A quantum Hall bilayer at total filling 2/3 of graphene's N = 2 Landau level, with bare Coulomb repulsion

Spin-polarized electrons, half in each of two infinite planes, are confined to graphene's N = 2 Landau level, at total filling ν = 2/3, with no tunnelling. Lengths are in magnetic lengths ℓ, and energies in e²/ℓ. The pair potential is v(r) = 1/r, with transform v̂(k) = 2π/k. The level's form factor is F = 1 − (3/4)x + (1/16)x², with x = k². Between the layers it is v_o = v(√(r² + d²)), for separations d = 0.2, 0.8 and 2. We bound ε, the least interaction energy per particle less the uniform mean field, in this projected model.

Bounds are rounded outwards: lower ones and their terms down, and upper ones (the trial states' energies) up. Gaps and percentages come from the printed numbers.

A particle has on average aₘ ≥ 0 partners of relative angular momentum m in its own layer, and bₘ ≥ 0 in the other. The guiding centres Rⱼ have three nonnegative structure factors s = ⟨|Σⱼσⱼ exp(ik·Rⱼ)|²⟩/N, averaged over angles. In s₊, σ = 1 and the mean density's peak is removed; in s₋, σ = ±1 by layer; and in sₓ, σ flips the layer. With [f] = ∫s f exp(−x/2) dx, x = k² and Laguerre's Lₘ(x),

aₘ = 2/3 − 2(−1)ᵐ + ([Lₘ]₊ + [Lₘ]₋)/2, bₘ = 2/3 + ([Lₘ]₊ − [Lₘ]₋)/2, [Lₘ]ₓ = (−1)ᵐ(2 − bₘ).

The last relation holds because swapping a pair's labels is, by the statistics, swapping its positions. Likewise aₘ = 0 for even m. With U_± = F²(v̂ ± v̂_o)/(8π), ε = ε₀ + ([U₊]₊ + [U₋]₋)/2, where ε₀ = −½∫(U₊ + U₋) exp(−x/2) dx = −0.35495, rounded down. Since s ≥ 0, any W ≤ U has [W] ≤ [U], and any Y ≥ 0 has [Y] ≥ 0. A certificate is a W whose moment the constraints bound from below. Interval arithmetic proves each inequality for all x > 0.

d = 0.2.
W₊ = 0.013165L₀ − 0.000005L₁ + 0.008525L₂ + 0.006975L₃ + 0.00356L₄ + 0.000105L₅ = 0.032325 − 0.052735x + 0.05186x²/2 − 0.022265x³/6 + 0.004085x⁴/24 − 0.000105x⁵/120 ≤ U₊
W₋ = 0.012125L₀ + 0.000005L₁ + 0.008515L₂ + 0.006975L₃ + 0.00349L₄ + 0.000115L₅ = 0.031225 − 0.052495x + 0.05153x²/2 − 0.022085x³/6 + 0.004065x⁴/24 − 0.000115x⁵/120 ≤ U₋
Y = 0.00002L₀ − 0.00001L₁ + 0.00002L₂ + 0.00001L₄ − 0.00001L₅ = 0.00003 − 0.00002x − 0.00002x²/2 + 0.00006x³/6 − 0.00004x⁴/24 + 0.00001x⁵/120 ≥ 0

x | 0.5 | 1 | 1.5 | 1.9 | 2.4 | 4 | 8.1 | 10.1
U₊ | 0.2711 | 0.0444 | 0.0001 | 0.0127 | 0.0542 | 0.2088 | 0.1306 | 0.0048
W₊ | 0.0120 | 0.0020 | −0.0001 | 0.0025 | 0.0094 | 0.0414 | 0.0365 | 0.0008
U₋ | 0.0191 | 0.0044 | 0.00001 | 0.0017 | 0.0083 | 0.0412 | 0.0362 | 0.0015
W₋ | 0.0110 | 0.0010 | −0.0011 | 0.0014 | 0.0083 | 0.0403 | 0.0360 | −0.0013
Y | 0.00002 | 8×10⁻⁶ | 3×10⁻⁶ | 5×10⁻⁶ | 0.00001 | 0.0001 | 0.0003 | 0.0005

So [W₊]₊ + [W₋]₋ − [Y]ₓ = 0.07028 − 0.06465ν + 0.00106b₀ + 0.00003b₂ + 0.01395a₃ + 0.00008b₄ + 0.00022a₅, and ε ≥ −0.35495 + 0.01359 = −0.34136.

d = 0.8.
W₊ = 0.0305L₀ − 0.00005L₁ + 0.0198L₂ + 0.01675L₃ + 0.0084L₄ + 0.00085L₅ = 0.07625 − 0.12765x + 0.12895x²/2 − 0.05885x³/6 + 0.01265x⁴/24 − 0.00085x⁵/120 ≤ U₊
W₋ = 0.0288L₀ + 0.00005L₁ + 0.0193L₂ + 0.01675L₃ + 0.0084L₄ + 0.00095L₅ = 0.07425 − 0.12725x + 0.12945x²/2 − 0.05985x³/6 + 0.01315x⁴/24 − 0.00095x⁵/120 ≤ U₋
Y = 0.0002L₀ − 0.0001L₁ + 0.0001L₂ − 0.0001L₅ = 0.0001 + 0.0004x − 0.0009x²/2 + 0.001x³/6 − 0.0005x⁴/24 + 0.0001x⁵/120 ≥ 0

x | 0.5 | 1 | 1.6 | 2 | 2.2 | 4 | 7 | 9.7
U₊ | 0.2275 | 0.0354 | 0.0004 | 0.0146 | 0.0266 | 0.1502 | 0.1493 | 0.0135
W₊ | 0.0274 | 0.0038 | 0.0003 | 0.0086 | 0.0150 | 0.0972 | 0.1242 | 0.0107
U₋ | 0.0627 | 0.0134 | 0.0002 | 0.0075 | 0.0141 | 0.0998 | 0.1172 | 0.0115
W₋ | 0.0256 | 0.0023 | −0.0010 | 0.0074 | 0.0138 | 0.0946 | 0.1161 | −0.0032
Y | 0.0002 | 0.0002 | 0.0001 | 0.0001 | 0.0001 | 0.0007 | 0.0020 | 0.0009

So [W₊]₊ + [W₋]₋ − [Y]ₓ = 0.1588 − 0.1525ν + 0.0019b₀ + 0.0006b₂ + 0.0335a₃ + 0.0018a₅, and ε ≥ −0.35495 + 0.02856 = −0.32639.

d = 2.
W₊ = 0.0348L₀ − 0.00005L₁ + 0.0225L₂ + 0.01985L₃ + 0.0101L₄ + 0.00135L₅ = 0.08855 − 0.15165x + 0.15615x²/2 − 0.07375x³/6 + 0.01685x⁴/24 − 0.00135x⁵/120 ≤ U₊
W₋ = 0.0345L₀ + 0.00005L₁ + 0.0225L₂ + 0.01985L₃ + 0.0102L₄ + 0.00145L₅ = 0.08855 − 0.15265x + 0.15775x²/2 − 0.07515x³/6 + 0.01745x⁴/24 − 0.00145x⁵/120 ≤ U₋
Y = 0.0001L₀ − 0.0001L₁ + 0.0001L₂ + 0.0001L₄ − 0.0001L₅ = 0.0001 − 0.0003x²/2 + 0.0006x³/6 − 0.0004x⁴/24 + 0.0001x⁵/120 ≥ 0

x | 0.5 | 1 | 1.7 | 1.8 | 4 | 7 | 7.2 | 8.3
U₊ | 0.1804 | 0.0277 | 0.0018 | 0.0043 | 0.1273 | 0.1339 | 0.1260 | 0.0736
W₊ | 0.0308 | 0.0034 | 0.0017 | 0.0040 | 0.1127 | 0.1333 | 0.1253 | 0.0691
U₋ | 0.1098 | 0.0211 | 0.0016 | 0.0038 | 0.1227 | 0.1326 | 0.1248 | 0.0731
W₋ | 0.0304 | 0.0030 | 0.0014 | 0.0037 | 0.1121 | 0.1314 | 0.1236 | 0.0683
Y | 0.0001 | 0.00003 | 0.00003 | 0.00004 | 0.0007 | 0.0010 | 0.0010 | 0.0007

So [W₊]₊ + [W₋]₋ − [Y]ₓ = 0.1832 − 0.1771ν + 0.0004b₀ + 0.0001b₂ + 0.0397a₃ + 0.0028a₅, and ε ≥ −0.35495 + 0.03256 = −0.32239.

Upper bounds come from Hartree–Fock states. In a coherent one every electron is in the layers' even superposition, and in a staggered one each layer has its own shifted copy of the pattern.

State | d = 0.2 | d = 0.8 | d = 2
coherent uniform occupation | −0.2223 | −0.1964 | −0.1719
coherent stripes | −0.2962 (period 5.5) | −0.2651 (period 5.6) | −0.2329 (period 5.6)
coherent triangular Wigner crystal | −0.2949 (of holes) | −0.2651 (of holes) | −0.2332 (of holes)
coherent triangular crystal of 2-particle bubbles | −0.3038 (of holes) | −0.2717 (of holes) | −0.2386 (of holes)
coherent triangular crystal of 3-particle bubbles | −0.2917 (of holes) | −0.2617 (of holes) | −0.2309 (of holes)
coherent triangular crystal of 4-particle bubbles | −0.2740 (of holes) | −0.2465 (of holes) | −0.2189 (of holes)
staggered stripes | −0.2890 (period 10.3) | −0.2704 (period 5.9) | −0.2698 (period 5.6)
staggered triangular Wigner crystal | −0.2692 | −0.2668 | −0.2654
staggered square Wigner crystal | −0.2699 | −0.2693 | −0.2686
staggered square crystal of 2-particle bubbles | −0.2875 | −0.2840 | −0.2811

Optimized lower bounds follow, first from the pair constraints up to a given m, and last with one group of them left out.

Constraints | d = 0.2 | d = 0.8 | d = 2 | Time
s ≥ 0 alone | −0.3550 | −0.3550 | −0.3550 | –
m ≤ 1 | −0.3550 | −0.3550 | −0.3550 | 0.08 s
m ≤ 3 | −0.3492 | −0.3446 | −0.3439 | 0.1 s
m ≤ 5 | −0.3413 | −0.3254 | −0.3216 | 0.2 s
m ≤ 7 | −0.3407 | −0.3243 | −0.3213 | 0.2 s
m ≤ 11 | −0.3406 | −0.3240 | −0.3209 | 0.3 s
m ≤ 15 | −0.3405 | −0.3238 | −0.3206 | 0.4 s
m ≤ 19 | −0.3405 | −0.3237 | −0.3203 | 0.6 s
m ≤ 19 without the statistics' zeros | −0.3406 | −0.3248 | −0.3214 | –
m ≤ 18 without aₘ ≥ 0 | −0.3538 | −0.3531 | −0.3530 | –
m ≤ 19 without bₘ ≥ 0 | −0.3410 | −0.3244 | −0.3204 | –
m ≤ 19 without sₓ ≥ 0 | −0.3405 | −0.3238 | −0.3203 | –

With gaps relative to the best trial energy:
At d = 0.2, −0.3405 ≤ ε ≤ −0.3038 (12%).
At d = 0.8, −0.3237 ≤ ε ≤ −0.2840 (14%).
At d = 2, −0.3203 ≤ ε ≤ −0.2811 (14%).

The first amplitudes at the relaxations' optima are uncertified, and 0 means under 0.0005.

m | 0 | 1 | 2 | 3 | 4 | 5 | 6 | 7
pseudopotential Vₘ in a layer | 0.545 | 0.400 | 0.394 | 0.346 | 0.291 | 0.244 | 0.218 | 0.199
d = 0.2, Vₘ across | 0.508 | 0.391 | 0.371 | 0.329 | 0.282 | 0.243 | 0.217 | 0.198
d = 0.2, aₘ | 0 | 0.27 | 0 | 0 | 0 | 4.51 | 0 | 0.80
d = 0.2, bₘ | 0 | 2.38 | 0 | 0.92 | 0 | 0 | 0 | 0
d = 0.8, Vₘ across | 0.418 | 0.353 | 0.321 | 0.288 | 0.257 | 0.231 | 0.210 | 0.194
d = 0.8, aₘ | 0 | 0.74 | 0 | 0 | 0 | 0.57 | 0 | 5.44
d = 0.8, bₘ | 0.20 | 1.73 | 0 | 0.10 | 2.24 | 0.70 | 0 | 0
d = 2, Vₘ across | 0.305 | 0.276 | 0.253 | 0.233 | 0.216 | 0.201 | 0.188 | 0.177
d = 2, aₘ | 0 | 0.82 | 0 | 0 | 0 | 0.14 | 0 | 5.60
d = 2, bₘ | 0.08 | 1.69 | 0 | 0.43 | 2.63 | 0.23 | 0 | 0